Casimir inequalities for the spin-(½, 1, ½) Heisenberg trimerized chain

Each cell n ∈ ℤ has spins aₙ, bₙ and cₙ of lengths ½, 1 and ½ (ħ = 1), and

H = Σₙ [−2 (aₙ·bₙ + bₙ·cₙ) + cₙ·aₙ₊₁].

Bound the ground-state energy per cell, e, in exact rationals by adding angular momenta.

Bounds and percentage ranges are rounded outwards (lower ends down, upper ends up). The gap and percentages come from the printed bounds.

Averaged over n, let x = ⟨aₙ·bₙ + bₙ·cₙ⟩/2 and y = ⟨cₙ·aₙ₊₁⟩, so that e = −4x + y. A block here is two groups of spins, with one coupling inside each and one between them. The pairs in a group of total length A add up to [A(A + 1) − Σs(s + 1)]/2, and groups of lengths A ≥ B have a scalar product in [−B(A + 1), AB]. A block's lowest level, averaged over its images under the lattice's symmetries, is a linear inequality on the means, and a linear program combines these.

Single bonds give x ≤ 1/2 and y ≥ −3/4, so e ≥ −2 − 3/4 = −11/4 = −2.75. Such blocks of three, four, five or six gain nothing in x and y alone.

All two-group blocks of up to six among seven consecutive spins (ordered a₁, b₁, c₁, a₂, …), with 12 unknowns, stay at −11/4.

From above, take products of blocks in which two groups at full length are coupled to their least total spin. The projection theorem gives the moments, and a bond between blocks has their product. Periods of 1, 2 and 3 cells were searched.
- Single spins, repeated every two cells: point a₁, b₁, c₁ up and a₂, b₂, c₂ down. Then x = 1/2 and y = −1/4, so e ≤ −9/4 = −2.25.
- Pairs: nothing lower was found.
- Up to five spins: nothing lower was found.

Numerically, locally translation-invariant density matrices on 9 spins certify e ≥ −2.382 (0.9 s for the best cluster tried), and a matrix-product state of bond dimension 32 certifies e ≤ −2.369 (2 s). The gap between the rational bounds −11/4 and −9/4 is 0.500, about 21% of |e| ≈ 2.369. By the numerical bounds, the rational lower bound's own error is 73 to 77% of that gap.

The matrix-product state has x = 0.484 and y = −0.433 (uncertified). Its excess over −11/4 is the sum of each inequality's slack times its multiplier:

inequality | slack | multiplier | product
x ≤ 1/2 | 0.016 | 4 | 0.064
y ≥ −3/4 | 0.317 | 1 | 0.317

These products, from the rounded means, add up to 0.381.